Concavity in a coupling for Rydberg atoms with blockade on a strip of four triangles

The bonds ⟨ij⟩ are 1–2, 1–3, 2–3, 2–4, 3–4, 3–5, 4–5, 4–6, 5–6. Each atom is 0 or 1 (excited, at energy δ), and bonded atoms are never both excited. Each allowed flip has amplitude −g. Bound the lowest eigenvalue E(δ) over the whole range given, and at its midpoint the ground-state mean O of dH/dδ, which is the number of excited sites.
  (a) g = 3 on sites 3, 4 and 1 elsewhere; −2 ≤ δ ≤ 0
  (b) g = 3; 1 ≤ δ ≤ 3
  (c) g = 1; −6 ≤ δ ≤ 0

Bounds are rounded outwards (lower ones down, upper ones up). Percentages come from the rounded numbers as printed.

(a) No off-diagonal element is positive, so by Perron–Frobenius some ground state is nonnegative and has every symmetry. Up to the site permutation (1 6)(2 5)(3 4), the amplitudes (with their weights) are ψ₁ on 000000 (1), ψ₂ on 100000 (2), ψ₃ on 010000 (2), ψ₄ on 001000 (2), ψ₅ on 100100 (2), ψ₆ on 100010 (2), ψ₇ on 100001 (1), ψ₈ on 010010 (1). The weight w counts the configurations that share an amplitude. H is symmetric for the squared norm Σ wψ², and ⟨H⟩ = Σ wψ(Hψ)/Σ wψ². On the amplitudes, H acts as
  (Hψ)₁ = −2ψ₂ − 2ψ₃ − 6ψ₄
  (Hψ)₂ = −ψ₁ + δψ₂ − 3ψ₅ − ψ₆ − ψ₇
  (Hψ)₃ = −ψ₁ + δψ₃ − ψ₆ − ψ₈
  (Hψ)₄ = −3ψ₁ + δψ₄ − ψ₅
  (Hψ)₅ = −3ψ₂ − ψ₄ + 2δψ₅
  (Hψ)₆ = −ψ₂ − ψ₃ + 2δψ₆
  (Hψ)₇ = −2ψ₂ + 2δψ₇
  (Hψ)₈ = −2ψ₃ + 2δψ₈

For any positive ψ, the lowest level is a weighted average of the entry-by-entry ratios Hψ/ψ, as the overlap of ψ with that nonnegative ground state shows. So the least ratio is a lower bound (Barta). Barta's bound at the two ends:
  at δ = −2, ψ = (40, 41, 12, 31, 46, 16, 25, 8) gives Hψ = (−292, −301, −88, −228, −338, −117, −182, −56) and E ≥ −228/31 ≥ −7.36
  at δ = 0, ψ = (36, 17, 9, 23, 14, 5, 7, 4) gives Hψ = (−190, −90, −45, −122, −74, −26, −34, −18) and E ≥ −122/23 ≥ −5.31
A minimum of linear functions is concave, so in between E lies above the chord through these bounds: E ≥ −5.31 + 1.025δ.

The trial state (15, 10, 4, 11, 10, 3, 5, 2) gives
  E ≤ [−1410 − 1060 − 160 − 1210 − 820 − 84 − 100 − 16 + (200 + 32 + 242 + 400 + 36 + 50 + 8)δ]/(225 + 200 + 32 + 242 + 200 + 18 + 25 + 4) = (−4860 + 968δ)/946,
so −6.335 ≤ E(−1) ≤ −6.16. The midpoint's ground state is a trial state at both ends, so E(midpoint ± s) ≤ E(midpoint) ± sO. Thus (−5.31 + 6.16) ≤ O ≤ (−6.16 + 7.36), or 0.850 ≤ O ≤ 1.200. Numerically (uncertified) E(−1) ≈ −6.165 and O ≈ 1.029, so the range is 34% of |O|.

(b) Now
  (Hψ)₁ = −6ψ₂ − 6ψ₃ − 6ψ₄
  (Hψ)₂ = −3ψ₁ + δψ₂ − 3ψ₅ − 3ψ₆ − 3ψ₇
  (Hψ)₃ = −3ψ₁ + δψ₃ − 3ψ₆ − 3ψ₈
  (Hψ)₄ = −3ψ₁ + δψ₄ − 3ψ₅
  (Hψ)₅ = −3ψ₂ − 3ψ₄ + 2δψ₅
  (Hψ)₆ = −3ψ₂ − 3ψ₃ + 2δψ₆
  (Hψ)₇ = −6ψ₂ + 2δψ₇
  (Hψ)₈ = −6ψ₃ + 2δψ₈

Barta's bound at the two ends:
  at δ = 1, ψ = (56, 33, 27, 22, 16, 17, 19, 15) gives Hψ = (−492, −291, −237, −194, −133, −146, −160, −132) and E ≥ −97/11 ≥ −8.82
  at δ = 3, ψ = (49, 23, 20, 17, 9, 10, 11, 9) gives Hψ = (−360, −168, −144, −123, −66, −69, −72, −66) and E ≥ −360/49 ≥ −7.35
The chord gives E ≥ −9.555 + 0.735δ.

The trial state (14, 7, 6, 5, 3, 3, 4, 3) gives
  E ≤ [−1512 − 1008 − 720 − 510 − 216 − 234 − 168 − 108 + (98 + 72 + 50 + 36 + 36 + 32 + 18)δ]/(196 + 98 + 72 + 50 + 18 + 18 + 16 + 9) = (−4476 + 342δ)/477,
so −8.085 ≤ E(2) ≤ −7.94. The ends then give (−7.35 + 7.94) ≤ O ≤ (−7.94 + 8.82), or 0.590 ≤ O ≤ 0.880. Numerically E(2) ≈ −7.962 and O ≈ 0.735, so the range is 39% of |O|.

(c) Now
  (Hψ)₁ = −2ψ₂ − 2ψ₃ − 2ψ₄
  (Hψ)₂ = −ψ₁ + δψ₂ − ψ₅ − ψ₆ − ψ₇
  (Hψ)₃ = −ψ₁ + δψ₃ − ψ₆ − ψ₈
  (Hψ)₄ = −ψ₁ + δψ₄ − ψ₅
  (Hψ)₅ = −ψ₂ − ψ₄ + 2δψ₅
  (Hψ)₆ = −ψ₂ − ψ₃ + 2δψ₆
  (Hψ)₇ = −2ψ₂ + 2δψ₇
  (Hψ)₈ = −2ψ₃ + 2δψ₈

Barta's bound at the two ends:
  at δ = −6, ψ = (6, 20, 12, 6, 34, 42, 53, 32) gives Hψ = (−76, −255, −152, −76, −434, −536, −676, −408) and E ≥ −217/17 ≥ −12.77
  at δ = 0, ψ = (51, 34, 27, 21, 17, 19, 21, 17) gives Hψ = (−164, −108, −87, −68, −55, −61, −68, −54) and E ≥ −68/21 ≥ −3.24
The chord gives E ≥ −3.242 + 1.588δ, with its left end kept and its slope rounded down.

The trial state (5, 9, 6, 3, 9, 11, 14, 9) gives
  E ≤ [−180 − 702 − 300 − 84 − 216 − 330 − 252 − 108 + (162 + 72 + 18 + 324 + 484 + 392 + 162)δ]/(25 + 162 + 72 + 18 + 162 + 242 + 196 + 81) = (−2172 + 1614δ)/958,
so −8.006 ≤ E(−3) ≤ −7.32. The ends then give (−3.24 + 7.32)/3 ≤ O ≤ (−7.32 + 12.77)/3, or 1.360 ≤ O ≤ 1.817. Numerically E(−3) ≈ −7.323 and O ≈ 1.688, so the range is 27% of |O|.